Zero-point isotope shift between ⁸⁶Sr²⁷Al and ⁸⁸Sr²⁷Al

The ²Π state of ⁸⁶Sr²⁷Al, not rotating and with electron spin ignored, is modelled in cm⁻¹ on the whole line by

H = −1.387506 d²/dx² + V, V = 3774y² + 440y³ − 260y⁴ − 310y⁵, y = 1 − e⁻ˣ < 1.

Here x = 1.3(r − 3.371) for a bond length r in Å, and the reduced mass 20.5328 u gives the kinetic coefficient K = 1.387506. V was fitted to CCSD(T)/def2-TZVPP energies from 3.01 to 4.03 Å (rms error 0.5 cm⁻¹ about its unrounded minimum) and made to keep a single well outside that range; the rounded numbers define H.

For ⁸⁸Sr²⁷Al (reduced mass 20.64486 u) V is the same and K = 1.379975. With E(K) the lowest eigenvalue, bound Δ = E(1.387506) − E(1.379975), and the rms spread of r in ⁸⁶Sr²⁷Al. All claims are about this model, not about experiment.

Bounds, including derived ones and any figure marked "at least", are rounded outwards (lower ones down, upper ones up). Percentages of Δ come from the printed bounds, and ⟨V⟩ is the printed upper bound less the kinetic energy.

Sturm's theorem gives V ≥ 3397(y + 0.002)² − 0.134, a Morse curve, so at each K used below

E(K) ≥ 1.002√(3397K) − K/4 − 0.134.

This is 68.31 for ⁸⁶Sr²⁷Al and 68.12 for ⁸⁸Sr²⁷Al. The state exp(−px − be⁻ˣ) has kinetic energy Kp/2. For ⁸⁶Sr²⁷Al, p = 51.59 and b = 52 give 35.79072 and ⟨V⟩ ≈ 36.18607, so E ≤ 71.97679, with energy variance 1.013. For ⁸⁸Sr²⁷Al, p = 51.79 and b = 52.2 give 35.73445 and ⟨V⟩ ≈ 36.04781, so E ≤ 71.78226, with energy variance 1.033. From V ≥ 3400(y + 0.005)² − 1, the next levels are at least 202.9 and 202.4. Temple's inequality subtracts 1.013/130.92 and 1.033/130.62, leaving the lower bounds 71.96905 and 71.77434.

Subtracting gives −3.5 ≤ Δ ≤ 3.9 with the Morse bound, which does not even fix the sign. But H is linear in K, so E(K) is concave, and the slope Δ/0.007531 lies between those of chords reaching a distance h further out on either side, to fictitious masses. Errors in E are then multiplied by 0.007531/h, while curvature costs more as h grows. With h = 0.7, the Morse formula gives E(2.087506) ≥ 83.72 and E(0.679975) ≥ 47.85, so

(83.72 − 71.97679)/0.7 ≤ Δ/0.007531 ≤ (71.78226 − 47.85)/0.7, or 0.12 ≤ Δ ≤ 0.26.

The table repeats this with three grades of bound on E, each also calculated at the fictitious masses. The last multiplies the trial state by a sextic in y (5 ms per mass), which gives [71.9745365, 71.9745367] and [71.7799891, 71.7799892] for the two real ones.

Δ from | Morse | Temple | Temple, 7 functions
subtraction | [−3.5, 3.9] | [0.186, 0.203] | [0.1945473, 0.1945476]
h = 0.7 | [0.12, 0.26] | [0.174, 0.230] | [0.174, 0.230]
h = 0.2 | [0.04, 0.34] | [0.187, 0.203] | [0.187, 0.203]
h = 0.06 | [−0.28, 0.65] | [0.1912, 0.1980] | [0.1922, 0.1971]
h = 0.01 | [−2.6, 3.0] | [0.188, 0.201] | [0.1939, 0.1952]
h = 0.003 | [−10, 10] | [0.174, 0.215] | [0.19417, 0.19493]

With the Morse bound, chords at h = 0.7 narrow the width from 3800% of Δ to 72%. With Temple's, chords at h = 0.06 narrow the width from 8.7% of Δ to 3.5%. With 7 functions, subtraction (0.00015% of Δ) beats the best chords (0.39%, at h = 0.003). The table's best ends give 0.1945473 ≤ Δ ≤ 0.1945476 cm⁻¹. The harmonic rule √3774·(√1.387506 − √1.379975) = 0.196651 is too high by at least 0.0021; less the Morse term 0.007531/4 it is 0.194768, too high by at least 0.00022.

The slope dE/dK is ⟨−d²/dx²⟩. Chords to K = 1.387506 ± 0.001, with 11 functions, put it between 25.7927 and 25.8022, so Heisenberg's inequality gives Var x ≥ 1/(4·25.8022). In the other direction, the sum rule Σₙ(Eₙ − E₀)|x₀ₙ|² = 1.387506 gives Var x ≤ 1.387506/(E₁ − E₀). From V ≥ 3440(y + 0.009)² − 3, E₂ ≥ 336, and Lehmann's method with 10 functions proves E₁ − E₀ ≥ 142.074. Dividing by the scale 1.3 Å⁻¹, the rms spread of r in ⁸⁶Sr²⁷Al lies in [7.571, 7.602] pm. A grid solution has 7.587 pm, with 0.78% of the sum rule beyond n = 1 (both uncertified). The harmonic value 7.5318 pm is too low by at least 0.039 pm.

Gaps and ratios use the printed bounds unless stated. Intermediate decimals and uncertified values are each rounded from full precision.